Masses 1 and 5 with charges 1 and 1 in a 2D trap, at coupling 0.2

In the 2D continuum (ħ = 1), with no exchange symmetry imposed,
H = p₁²/2 + p₂²/10 + r₁²/2 + r₂²/2 + 0.2/r₁₂.
Bound the lowest energy E.

Final and intermediate bounds are rounded outwards (lower ones down, upper ones up), with their coefficients rounded in the safe direction. Gaps come from the printed bounds.

1. No repulsion. Dropping the positive repulsion leaves independent oscillators, so E ≥ (1 + √5/5) ≥ 1.4472.

2. Tangents. By convexity in r², g/r ≥ 3g/(2d) − gr²/(2d³):
d = 1.3: 0.2/r₁₂ ≥ 0.23076 − 0.092r₁₂²/2
The potential is then at least 0.23076 + Σ Kᵢⱼrᵢ·rⱼ/2, with K = [0.908, 0.092; 0.092, 0.908].

3. A sum of squares. For symmetric B and the mass matrix M, Σ ‖(∇ⱼ + (Br)ⱼ)ψ‖²/(2mⱼ) ≥ 0 says that the kinetic energy plus r·BM⁻¹Br/2 is at least Σ Bᵢᵢ/mᵢ. B = [0.95, 0.07; 0.07, 2.12] leaves
K − BM⁻¹B = [0.00452, −0.00418; −0.00418, 0.00422],
which is diagonally dominant, hence nonnegative. Dropping it, E ≥ 0.23076 + (0.95 + 2.12/5) ≥ 1.6047.

4. A Gaussian trial state. In exp(−r·Cr/20), ⟨pᵢ²⟩ = Cᵢᵢ/10, and each Cartesian component has the covariance 5C⁻¹. A component of rᵢⱼ has the variance σ² = 5(C⁻¹ᵢᵢ + C⁻¹ⱼⱼ − 2C⁻¹ᵢⱼ), and ⟨1/rᵢⱼ⟩ = √(π/2)/σ. Take C = [9, 1; 1, 20], whose leading minors are 9, 179, with C⁻¹ = [20, −1; −1, 9]/179.
Kinetic energy: 0.05(9 + 20/5) = 0.65
Trap: 5(20 + 9)/179 ≤ 0.81006
Repulsion: √(17.9π)·(0.2/√31) ≤ 0.26938
So E ≤ 0.65 + 0.81006 + 0.26938 ≤ 1.7295.

Result: 1.6047 ≤ E ≤ 1.7295. The gap is 44.2% of the trial energy's rise above step 1, 0.2823.

Second case. With no exchange symmetry imposed,
H = p₁²/2 + p₂²/10 + r₁²/2 + r₂²/2 + 0.5/r₁₂.

1. No repulsion. As in the last case.

2. Tangents. By convexity in r², g/r ≥ 3g/(2d) − gr²/(2d³):
d = 1.4: 0.5/r₁₂ ≥ 0.53571 − 0.183r₁₂²/2
The potential is then at least 0.53571 + Σ Kᵢⱼrᵢ·rⱼ/2, with K = [0.817, 0.183; 0.183, 0.817].

3. A sum of squares. B = [0.9, 0.14; 0.14, 1.99] leaves
K − BM⁻¹B = [0.00308, 0.00128; 0.00128, 0.00538],
which is diagonally dominant, hence nonnegative. Dropping it, E ≥ 0.53571 + (0.9 + 1.99/5) ≥ 1.8337.

4. A Gaussian trial state. Take C = [8, 2; 2, 18], whose leading minors are 8, 140, with C⁻¹ = [18, −2; −2, 8]/140.
Kinetic energy: 0.05(8 + 18/5) = 0.58
Trap: 5(18 + 8)/140 ≤ 0.92858
Repulsion: √(14π)·(0.5/√30) ≤ 0.60541
So E ≤ 0.58 + 0.92858 + 0.60541 ≤ 2.1140.

Result: 1.8337 ≤ E ≤ 2.1140. The gap is 42.0% of the trial energy's rise above step 1, 0.6668.

Third case. With no exchange symmetry imposed,
H = p₁²/2 + p₂²/10 + r₁²/2 + r₂²/2 + 1/r₁₂.

1. No repulsion. Dropping the positive repulsion leaves independent oscillators, so E ≥ (1 + √5/5) ≥ 1.447.

2. Tangents. By convexity in r², g/r ≥ 3g/(2d) − gr²/(2d³):
d = 1.5: 1/r₁₂ ≥ 1 − 0.297r₁₂²/2
The potential is then at least 1 + Σ Kᵢⱼrᵢ·rⱼ/2, with K = [0.703, 0.297; 0.297, 0.703].

3. A sum of squares. B = [0.83, 0.25; 0.25, 1.78] leaves
K − BM⁻¹B = [0.0016, 0.0005; 0.0005, 0.00682],
which is diagonally dominant, hence nonnegative. Dropping it, E ≥ 1 + (0.83 + 1.78/5) = 2.186.

4. A Gaussian trial state. Take C = [8, 4; 4, 16], whose leading minors are 8, 112, with C⁻¹ = [16, −4; −4, 8]/112.
Kinetic energy: 0.05(8 + 16/5) = 0.56
Trap: 5(16 + 8)/112 ≤ 1.0715
Repulsion: √(11.2π)·(1/√32) ≤ 1.0486
So E ≤ 0.56 + 1.0715 + 1.0486 ≤ 2.681.

Result: 2.186 ≤ E ≤ 2.681. The gap is 40.1% of the trial energy's rise above step 1, 1.234.